Extended Bose–Hubbard model on the simple cubic lattice at filling 1

Each site of the infinite simple cubic lattice holds any number of bosons, n = b†b. A site has 6 neighbours.
H = −Σ_⟨ij⟩ K_ij + 2 Σ_⟨ij⟩ n_i n_j + Σ u_i, with K_ij = b_i†b_j + h.c. and u = 6n(n − 1).
Bound e, the lowest energy per site at mean density ⟨n⟩ = 1.

Bounds and percentage ranges are rounded outwards (lower ends down, upper ends up), and the tail's coefficients down. Gaps and other percentages come from the printed numbers.

Anderson's bound writes H as a sum of overlapping cluster Hamiltonians h, each at least its lowest level. A chemical potential handles the density: replacing u by v = u − 6n shifts e by −6. Each h conserves N = Σ n, so small N can be diagonalized (levels at or near the minimum are rounded down, to certified floors). For the tail of large N, h is bounded by a sum of one-site floors, since ±K_ij ≤ n_i + n_j, and n_i n_j ≥ 0.
A bond has h = −K₁₂ + 2n₁n₂ + (1/6)(v₁ + v₂). On |1, 1⟩, |2, 0⟩ (symmetrized) it is [0, −2; −2, 0]. For N = 0…4 the lowest levels are 0, −2.0001, −2.0001, 0, 4. For whole n the floor is n² − 3n ≥ 2n − 6 on each end, so h ≥ 2N − 12, which is at least −2 from N = 5 on. So e ≥ 6 + 3 × (−2.0001) ≥ −0.001.

For the star of bonds around a site, let h be 0.64u − 7.83n at the centre, plus the mean of 0.36u − 6.11n − 3K + 6n n_centre over its 6 neighbours. For N = 0…10 the lowest levels are 0, −8.044, −9.84, −10.397, −10.698, −10.867, −10.953, −10.9745, −10.933, −10.829, −10.666, and none is below −10.448 from there to N = 34. For whole n the floor is 3.84n² − 14.67n ≥ 2n − 17.98 on the centre and 0.36n² − 1.8784n ≥ 2n − 10.392 on each of 6 tips, so h ≥ 2N − 80.332, which is at least −10.332 from N = 35 on. The stars add up to H with u replaced by u − 13.94n, so e ≥ 13.94 − 10.9745 ≥ 2.965.

Trial states bound e from above. The best Gutzwiller product of one-site states that was found has probabilities P(0), P(1), … ≈ 0.197, 0.618, 0.174, 0.011, <0.001, … with |⟨b⟩| = 0.89. From its unrounded amplitudes, on-site energy 2.51, neighbours' interaction 6 and hopping −4.777 give e ≤ 3.733. Products of clusters of 2 sites, holding 1/6 of the bonds, give 3.671. Those of 4 sites, holding 1/3 of the bonds, give 3.607.

In the table, a cluster's bonds first have equal weights within a class, each with its share of its ends. Then each u, n, K_ij and n_i n_j gets its own weight. The chemical potential is optimized for every entry. Sectors up to the listed N are certified one by one, on symmetric states, which hold the lowest level by Perron–Frobenius. An asterisk means that the tail's floor is reached, so a higher N could do better. Gaps from the reweighted bounds to 3.607 are relative to T = 4.83, the size of the hopping energy in the cluster product.
clusters | sites | N ≤ | states in the largest sector | e ≥ (equal) | e ≥ (reweighted) | gap | seconds
bonds | 2 | 24 | 13 | −0.001 | −0.001 | 75% | 0.08
4-rings | 4 | 13 | 84 | 1.883 | 1.883 | 36% | 0.1
two 4-rings on one bond | 6, 6 | 23 | 24752 | 2.311 | 2.464* | 24% | 33
stars | 7 | 36 | 19725 | 2.913 | 2.965 | 13% | 16

Once averaged over the lattice's symmetries, a state has the same ⟨n⟩, ⟨u⟩ and ⟨K⟩ throughout each class, and reweighting exploits that. The optimum of the equally weighted stars has these uncertified averages:
part | averages | its best share of the class's u or K
α: 1 site of degree 6 | ⟨n⟩ = 1.00, ⟨u⟩ = 2.94 | 0.64
β: 6 sites of degree 1 | ⟨n⟩ = 1.00, ⟨u⟩ = 2.20 | 0.36
6 bonds α–β | ⟨K⟩ = 1.72 | 1.00
After reweighting, ⟨u⟩ = 2.57 on sites and ⟨K⟩ = 1.72 on bonds. Leaving the weights of n or of u unoptimized gives 2.929 or 2.913. With all weights free, also making equivalent sites agree on every P(n) up to n = 4 adds nothing visible. At the reweighted optimum (2.965) the 7-site cluster has N = 7, and P(n) ≈ 0.202, 0.607, 0.180, 0.011, <0.001, … on a site of degree 6, against 0.201, 0.610, 0.177, 0.012, <0.001, … in the cluster product. Thus 2.965 ≤ e ≤ 3.607, and the Gutzwiller bound is too high by 2.6% to 16% of T.

With the hopping scaled by s, using reweighted 4-rings:
s | e ≥ | Gutzwiller e ≤ | its largest |⟨b⟩|
1/4 | 5.510 | 6.000 | 0
1/2 | 4.457 | 5.752 | 0.67
3/4 | 3.211 | 4.861 | 0.83
5/4 | 0.510 | 2.495 | 0.92
3/2 | −0.890 | 1.193 | 0.94
2 | −3.742 | −1.522 | 0.96
As e is concave in s, the true hopping energy at s = 1 is at least (−3.742 − 3.607)/1 = −7.349 and at most (3.607 − 5.51)/0.75 < −2.537.